Building the Kantorovich potential of four dipoles on 11 sites of a triangular lattice

A finite lattice model has four dipoles, at most one per site. Along two unit vectors at 60°, the sites are A (3,0), B (3,1), C (1,2), D (2,2), E (3,2), F (4,2), G (0,3), H (1,3), J (2,3), K (3,3), L (2,4):

     A
      B
   C D E F
  G H J K
       L

The dipolar pair energy 200/r³ is rounded to w = 200, 38, 25, 11, 7, 4 at squared distances r² = 1, 3, 4, 7, 9, 13. The mean occupations are ρ = A 0.25, B 0.2, C 0.65, D 0.35, E 0.2, F 0.1, G 0.95, H 0.55, J 0.3, K 0.15, L 0.3. A plan is a mixture of configurations (lists of occupied sites) with these means, and V is the least mean repulsion of any plan. No quantum state with these occupations has less.

The pair energies are
    B  C   D   E   F   G   H   J   K   L
A 200 25  38  25  11   7  11  11   7   4
B     38 200 200  38  11  25  38  25  11
C        200  25   7 200 200  38  11  11
D            200  25  38 200 200  38  25
E                200  11  38 200 200  38
F                      4  11  38 200  25
G                        200  25   7  11
H                            200  25  38
J                                200 200
K                                    200

Given any potential u on the sites, call a configuration's repulsion minus its sum of u its net energy. If c is the lowest of the 330 net energies, averaging gives V ≥ c + Σ u_i ρ_i. Start from the Hartree potential Σ_{j≠i} w_ij ρ_j, rounded: u = A 94, B 231, C 406, D 441, E 285, F 122, G 272, H 482, J 373, K 228, L 151. The lowest is BCHK, with c = 324 − 231 − 406 − 482 − 228 = −1023, so V ≥ −1023 + 1272.05 = 249.05.

If every lowest configuration has at most k dipoles in a set S, but ρ(S) > k, raising u on S by δ gains δ(ρ(S) − k), until a fuller configuration ties. Each step scans many sets for an S with a large gain. It lists the configurations that are lowest, then one that ties with them soonest and its present net energy.
1. S = G has ρ = 0.95 but gets none from BCHK. BCGJ has 1 there, at 350 − 231 − 406 − 272 − 373 = −932, so δ = 91. Now u = (94, 231, 406, 441, 285, 122, 363, 482, 373, 228, 151), c = −1023, V ≥ 335.5.
2. S = ACFGHL has ρ = 2.8 but gets 2 from BCGJ, BCHK. CEHL has 3 there, at 350 − 406 − 285 − 482 − 151 = −974, so δ = 49. Now u = (143, 231, 455, 441, 285, 171, 412, 531, 373, 228, 200), c = −1121, V ≥ 374.7.
3. S = CGH has ρ = 2.15 but gets 2 from BCGJ, BCHK, CEHL. CEGH has 3 there, at 674 − 455 − 285 − 412 − 531 = −1009, so δ = 112. Now u = (143, 231, 567, 441, 285, 171, 524, 643, 373, 228, 200), c = −1345, V ≥ 391.5.
4. S = ACDGL has ρ = 2.5 but gets at most 2 from BCGJ, BCHK, CEGH, CEHL. ACGJ has 3 there, at 306 − 143 − 567 − 524 − 373 = −1301, so δ = 44. Now u = (187, 231, 611, 485, 285, 171, 568, 643, 373, 228, 244), c = −1433, V ≥ 413.5.
5. S = FK has ρ = 0.25 but gets none from ACGJ, BCGJ, CEGH, CEHL. DGHK has 1 there, at 508 − 485 − 568 − 643 − 228 = −1416, so δ = 17. Now u = (187, 231, 611, 485, 285, 188, 568, 643, 373, 245, 244), c = −1433, V ≥ 417.75.
6. S = ABEFGKL has ρ = 2.15 but gets 2 from ACGJ, BCGJ, CEGH, CEHL, DGHK. CEGL has 3 there, at 296 − 611 − 285 − 568 − 244 = −1412, so δ = 21. Now u = (208, 252, 611, 485, 306, 209, 589, 643, 373, 266, 265), c = −1475, V ≥ 420.9.
7. S = ABCDFH has ρ = 2.1 but gets at most 2 from ACGJ, BCGJ, CEGH, CEGL, CEHL, DGHK. ACHK has 3 there, at 279 − 208 − 611 − 643 − 266 = −1449, so δ = 26. Now u = (234, 278, 637, 511, 306, 235, 589, 669, 373, 266, 265), c = −1527, V ≥ 423.5.
8. S = ABEFGKL has ρ = 2.15 but gets 2 from ACGJ, ACHK, BCGJ, CEGH, CEHL, DGHK. BGHK has 3 there, at 293 − 278 − 589 − 669 − 266 = −1509, so δ = 18. Now u = (252, 296, 637, 511, 324, 253, 607, 669, 373, 284, 283), c = −1563, V ≥ 426.2.
9. S = CDGL has ρ = 2.25 but gets at most 2 from ACGJ, ACHK, BCGJ, BGHK, CEGH, CEHL, DGHK. CDGL has 4 there, at 485 − 637 − 511 − 607 − 283 = −1553, so δ = 10/2 = 5. Now u = (252, 296, 642, 516, 324, 253, 612, 669, 373, 284, 288), c = −1573, V ≥ 427.45.
10. S = ABEFGKL has ρ = 2.15 but gets 2 from ACGJ, BCGJ, CDGL, CEGH, CEHL, DGHK, DGHL. CEGL has 3 there, at 296 − 642 − 324 − 612 − 288 = −1570, so δ = 3. Now u = (255, 299, 642, 516, 327, 256, 615, 669, 373, 287, 291), c = −1579, V ≥ 427.9.
11. S = ABCFGHKL has ρ = 3.15 but gets 3 from ACGJ, BCGJ, CDGL, CEGH, CEGL, CEHL, DGHK, DGHL. BCHL has 4 there, at 323 − 299 − 642 − 669 − 291 = −1578, so δ = 1. Now u = (256, 300, 643, 516, 327, 257, 616, 670, 373, 288, 292), c = −1582, V ≥ 428.05.
12. S = F has ρ = 0.1 but gets none from ACGJ, BCGJ, BCHL, BGHL, CDGL, CEGH, CEGL, CEHL, DGHK, DGHL. DFGH has 1 there, at 478 − 516 − 257 − 616 − 670 = −1581, so δ = 1. Now u = (256, 300, 643, 516, 327, 258, 616, 670, 373, 288, 292), c = −1582, V ≥ 428.15.

The lowest configurations can now be mixed into ρ, and such a plan attains the bound:
probability | configuration | repulsion | sum of u
0.25 | ACGJ | 25 + 7 + 11 + 200 + 38 + 25 = 306 | 1888
0.15 | CEGH | 25 + 200 + 200 + 11 + 38 + 200 = 674 | 2256
0.15 | DGHK | 38 + 200 + 38 + 200 + 7 + 25 = 508 | 2090
0.1 | BGHL | 11 + 25 + 11 + 200 + 11 + 38 = 296 | 1878
0.1 | CDGL | 200 + 200 + 11 + 38 + 25 + 11 = 485 | 2067
0.1 | DFGH | 25 + 38 + 200 + 4 + 11 + 200 = 478 | 2060
0.05 | BCGJ | 38 + 11 + 38 + 200 + 38 + 25 = 350 | 1932
0.05 | BCHL | 38 + 25 + 11 + 200 + 11 + 38 = 323 | 1905
0.05 | CEGL | 25 + 200 + 11 + 11 + 38 + 11 = 296 | 1878
Hence V = 0.25·306 + 0.15·674 + 0.15·508 + 0.1·296 + 0.1·485 + 0.1·478 + 0.05·350 + 0.05·323 + 0.05·296 = 428.15, which is 207.53 below the mean field, Σ_{i<j} w_ij ρ_i ρ_j ≈ 635.68. Relative to that 207.53, the gap was 86% initially, 18% after step 3, 3.5% after step 6, 0.34% after step 9 and 0.048% after step 11.

Since c doesn't depend on ρ, the same u is a tangent bound for every other density:
charge moved | tangent bound | exact | an optimal plan
0.1 from A to L | 428.15 + 0.1·36 = 431.75 | 432.15 | 0.15 ACGJ + 0.15 CEGH + 0.15 DGHK + 0.1 BGHL + 0.1 CDGL + 0.1 CFGJ + 0.1 DGHL + 0.05 BCGJ + 0.05 BCHL + 0.05 CEGL
0.1 from C to H | 428.15 + 0.1·27 = 430.85 | 430.85 | 0.25 ACGJ + 0.15 CEGH + 0.15 DGHK + 0.1 BGHL + 0.1 DFGH + 0.1 DGHL + 0.05 BCGJ + 0.05 BCHL + 0.05 CEGL
0.25 from H to C | 428.15 − 0.25·27 = 421.4 | 424 | 0.25 CDGL + 0.2 ACGJ + 0.15 CEGH + 0.1 BCGJ + 0.1 BGHK + 0.1 CDFG + 0.05 ACHK + 0.05 CEGL
0.55 from H to F | 428.15 − 0.55·412 = 201.55 | 234.4 | 0.25 ADFG + 0.25 CFGJ + 0.2 CEGL + 0.15 BCGK + 0.1 DFGL + 0.05 BCFJ